The saturation field of a Heisenberg magnet on an infinite decorated chain of five sites per cell

Site i has spin sᵢ and spin vector Sᵢ (ħ = 1). H is the sum of h over all shifts of the site numbers by multiples of 5. When −BΣᵢ Sᵢᶻ is added, the fully polarized state is a ground state exactly when B ≥ B*. Enclose B* for
  (a) h = S₁·S₂ + S₁·S₅ + S₂·S₃ + S₃·S₈ + S₄·S₅ + S₅·S₆ + S₅·S₁₀, with all spins 1/2
  (b) h = S₁·S₂ + S₁·S₅ + S₂·S₃ + S₃·S₈ + S₄·S₅ + S₅·S₆ + S₅·S₁₀, with spin 1/2 on site 1; 3/2 on sites 2, 3, 4 and 5
  (c) h = S₁·S₂ + S₁·S₅ + 2S₂·S₃ + 2S₃·S₈ + 2S₄·S₅ + S₅·S₆ + S₅·S₁₀, with spin 1/2 on sites 1, 2, 3 and 5; 1 on site 4
  (d) h = 2S₁·S₂ + 2S₁·S₅ + S₂·S₃ + S₃·S₈ + S₄·S₅ + S₅·S₆ + S₅·S₁₀, with spin 1/2 on sites 1, 4 and 5; 5/2 on sites 2 and 3

Bounds are rounded outwards (lower ones down, upper ones up). Percentages come from the rounded numbers as printed.

(a) Put nᵢ = sᵢ − Sᵢᶻ ≥ 0 and let J be the couplings. Counted from the polarized state, the energy is Σ Jnᵢnⱼ + Σ (B − Σⱼ Jsⱼ)nᵢ plus the transverse exchange. With |A|² = A†A, that exchange is the cross part of W/2, where
  W = |S₁⁺ + S₂⁺|² + |S₂⁺ + S₃⁺|² + |S₃⁺ + S₈⁺|² + (1/4)|4S₄⁺ + S₅⁺|² + |S₅⁺ + S₆⁺ + S₁₀⁺|² + translates.
The rest of W is Σ κᵢSᵢ⁻Sᵢ⁺, and Sᵢ⁻Sᵢ⁺ = nᵢ(2sᵢ + 1 − nᵢ) ≤ 2sᵢnᵢ. Both W and Σ Jnᵢnⱼ are nonnegative and can be dropped. So no number of flips lowers the energy once B ≥ Σⱼ Jsⱼ + κᵢsᵢ at every site:
site | Σⱼ Jsⱼ | κᵢ | field
1 | 3/2 | 1 + 1 = 2 | 5/2
2 | 1 | 1 + 1 = 2 | 2
3 | 3/2 | 1 + 1 + 1 = 3 | 3
4 | 1/2 | 4 | 5/2
5 | 5/2 | 1/4 + 1 + 1 = 9/4 | 29/8
So B* ≤ 29/8.

One magnon, made by Σ uᵢSᵢ⁻, lowers the energy if B < Σ Jsᵢsⱼ(uᵢ − uⱼ)²/Σ sᵢuᵢ². With u = (0, 0, 0, −1, 5), changing sign from cell to cell,
  B* ≥ [(1/2)·5² + (1/4)·6² + (1/4)·10²]/[(1/2)·1² + (1/2)·5²] = 93/26 ≥ 3.5769.

Hence 3.5769 ≤ B* ≤ 3.625, a gap of 1.3% of the lower bound.

(b) Now
  W = |S₁⁺ + S₂⁺|² + (5/6)|S₂⁺ + S₃⁺|² + (1/12)|2S₂⁺ + S₃⁺|² + |S₃⁺ + S₈⁺|² + (1/4)|4S₄⁺ + S₅⁺|² + |S₅⁺ + S₆⁺ + S₁₀⁺|² + translates.
It is enough that B reach these fields:
site | Σⱼ Jsⱼ | κᵢ | field
1 | 9/2 | 1 + 1 = 2 | 11/2
2 | 2 | 1 + 5/6 + 1/3 = 13/6 | 21/4
3 | 9/2 | 5/6 + 1/12 + 1 + 1 = 35/12 | 71/8
4 | 3/2 | 4 | 15/2
5 | 11/2 | 1/4 + 1 + 1 = 9/4 | 71/8
So B* ≤ 71/8.

With u = (0, 0, 0, −1, 5), changing sign from cell to cell,
  B* ≥ [(3/2)·5² + (9/4)·6² + (9/4)·10²]/[(3/2)·1² + (3/2)·5²] = 229/26 ≥ 8.8076.

Hence 8.8076 ≤ B* ≤ 8.875, a gap of 0.77% of the lower bound.

(c) Now
  W = |S₁⁺ + S₂⁺|² + (10/13)|2S₂⁺ + S₃⁺|² + (2/13)|3S₂⁺ + S₃⁺|² + 2|S₃⁺ + S₈⁺|² + (10/13)|2S₄⁺ + S₅⁺|² + (2/13)|3S₄⁺ + S₅⁺|² + |S₅⁺ + S₆⁺ + S₁₀⁺|² + translates.
It is enough that B reach these fields:
site | Σⱼ Jsⱼ | κᵢ | field
1 | 3/2 | 1 + 1 = 2 | 5/2
2 | 3/2 | 1 + 40/13 + 18/13 = 71/13 | 55/13
3 | 3 | 10/13 + 2/13 + 2 + 2 = 64/13 | 71/13
4 | 1 | 40/13 + 18/13 = 58/13 | 71/13
5 | 4 | 10/13 + 2/13 + 1 + 1 = 38/13 | 71/13
So B* ≤ 71/13.

With u = (0, 0, 0, −1, 4), changing sign from cell to cell,
  B* ≥ [(1/2)·4² + 5² + (1/4)·8²]/[1² + (1/2)·4²] = 49/9 ≥ 5.4444.

Hence 5.4444 ≤ B* ≤ 5.4616, a gap of 0.32% of the lower bound.

(d) Now
  W = (1/2)|4S₁⁺ + S₂⁺|² + |S₁⁺ + S₅⁺|² + (1/5)|3S₂⁺ + S₃⁺|² + (1/10)|4S₂⁺ + S₃⁺|² + |S₃⁺ + S₈⁺|² + |S₄⁺ + S₅⁺|² + |S₅⁺ + S₆⁺ + S₁₀⁺|² + translates.
It is enough that B reach these fields:
site | Σⱼ Jsⱼ | κᵢ | field
1 | 13/2 | 8 + 1 + 1 = 10 | 23/2
2 | 7/2 | 1/2 + 9/5 + 8/5 = 39/10 | 53/4
3 | 15/2 | 1/5 + 1/10 + 1 + 1 = 23/10 | 53/4
4 | 1/2 | 1 | 1
5 | 3 | 1 + 1 + 1 + 1 = 4 | 5
So B* ≤ 53/4.

With u = (1, −1, 4, 0, 0), changing sign from cell to cell,
  B* ≥ [(5/2)·2² + (3/4)·1² + (25/4)·5² + (25/4)·8²]/[3·1² + (5/2)·4²] = 567/43 ≥ 13.1860.

Hence 13.1860 ≤ B* ≤ 13.25, a gap of 0.49% of the lower bound.